A one-dimensional mixture of three Bose gases with contact repulsion

Spinless particles fill an infinite line, with ħ = 1, total density 1 and pair potentials λc δ(x − x′). We bound the ground-state energy per particle, E, at λ = 0.02, 0.1, 1 and 2.

Species | Density | Mass | c with A | c with B | c with C
A (boson) | 0.6 | 1 | 2 | 2 | 0
B (boson) | 0.2 | 2 | 2 | 4 | 3
C (boson) | 0.2 | 4 | 0 | 3 | 3

Bounds on E and e(γ) are rounded outwards (lower ones down, upper ones up). Gaps come from the printed numbers.

A Lieb–Liniger gas of density n, inverse mass μ and coupling g has the energy density μn³e(γ)/2, with γ = g/(μn). Here e rises from γ at weak coupling to π²/3, and is enclosed from its integral equation, at the unrounded γ. The lowest state of any symmetry is bosonic, so this is a lower bound for any set of species that share μ and g. Split H into such pieces, where the μ's of those that hold a species add to at most its 1/mass, and the g's of those that hold a pair to at most its λc. The pieces' energies add to a lower bound.

λ | Piece | n | μ | g | γ | e(γ) ≥ | Energy
0.02 | AB | 0.8 | 0.36 | 0.04 | 0.139 | 0.1181 | 0.010884
0.02 | BC | 0.4 | 0.14 | 0.04 | 0.714 | 0.4906 | 0.002198
0.02 | C | 0.2 | 0.11 | 0.02 | 0.909 | 0.5938 | 0.000261
So E ≥ 0.01334. Unused coupling: BC 0.02.
0.1 | AB | 0.8 | 0.37 | 0.197 | 0.666 | 0.4634 | 0.04389
0.1 | BC | 0.4 | 0.126 | 0.203 | 4.03 | 1.590 | 0.00641
0.1 | A | 0.6 | 0.63 | 0.003 | 0.00794 | 0.007640 | 0.00052
0.1 | C | 0.2 | 0.124 | 0.097 | 3.91 | 1.565 | 0.00078
So E ≥ 0.0516. Unused coupling: AB 0.003, BC 0.097.
1 | AB | 0.8 | 0.5 | 1.5 | 3.75 | 1.531 | 0.1960
1 | A | 0.6 | 0.5 | 0.5 | 1.67 | 0.9283 | 0.0501
1 | C | 0.2 | 0.25 | 3 | 60.0 | 3.081 | 0.0031
So E ≥ 0.249. Unused coupling: AB 0.5, BB 2.5, BC 3.
2 | AB | 0.8 | 0.5 | 2.8 | 7.00 | 2.042 | 0.2614
2 | A | 0.6 | 0.5 | 1.2 | 4.00 | 1.584 | 0.0855
2 | C | 0.2 | 0.25 | 6 | 120 | 3.182 | 0.0032
So E ≥ 0.350. Unused coupling: AB 1.2, BB 5.2, BC 6.

From above, a group of species shares one Lieb–Liniger wavefunction, with μ averaged over its particles and g over its pairs. Groups that overlap are independent, and add the mean field λc n n′ for each two of their species. Separate domains divide the line; n is then the density inside one, and its energy is weighted by its share.

λ | Group | Domain (share) | n | μ | g | γ | e(γ) ≤ | Energy
0.02 | A | 1 (0.7) | 6/7 | 1 | 0.04 | 0.0467 | 0.04253 | 0.009374
0.02 | C | 1 (0.7) | 2/7 | 0.25 | 0.06 | 0.840 | 0.5583 | 0.001139
0.02 | B | 2 (0.3) | 2/3 | 0.5 | 0.08 | 0.240 | 0.1939 | 0.004309
So E ≤ 0.01483.
0.1 | A | 1 (0.71) | 60/71 | 1 | 0.2 | 0.237 | 0.1915 | 0.04103
0.1 | C | 1 (0.71) | 20/71 | 0.25 | 0.3 | 4.26 | 1.637 | 0.00325
0.1 | B | 2 (0.29) | 20/29 | 0.5 | 0.4 | 1.16 | 0.7151 | 0.01701
So E ≤ 0.0613.
1 | A | 1 (0.74) | 30/37 | 1 | 2 | 2.47 | 1.202 | 0.2371
1 | C | 1 (0.74) | 10/37 | 0.25 | 3 | 44.4 | 3.014 | 0.0055
1 | B | 2 (0.26) | 10/13 | 0.5 | 4 | 10.4 | 2.339 | 0.0692
So E ≤ 0.312.
2 | A | 1 (0.76) | 15/19 | 1 | 4 | 5.07 | 1.780 | 0.3328
2 | C | 1 (0.76) | 5/19 | 0.25 | 6 | 91.2 | 3.151 | 0.0055
2 | B | 2 (0.24) | 5/6 | 0.5 | 8 | 19.2 | 2.705 | 0.0939
So E ≤ 0.433.

Method | λ = 0.02 | λ = 0.1 | λ = 1 | λ = 2
E ≥, pieces of one species (0.03 s per λ) | 0.00824 | 0.0330 | 0.164 | 0.225
E ≥, pieces of up to two species (0.05 s) | 0.01334 | 0.0516 | 0.249 | 0.350
E ≥, pieces of up to three species (0.04 s) | 0.01334 | 0.0516 | 0.249 | 0.350
E ≤, all independent | 0.01545 | 0.0691 | 0.525 | 0.946
E ≤, one group | 0.01569 | 0.0698 | 0.431 | 0.637
E ≤, all apart | 0.02215 | 0.0931 | 0.480 | 0.667
E ≤, best grouping | 0.01483 | 0.0613 | 0.312 | 0.433
best gap/upper bound | 10% | 16% | 20% | 19%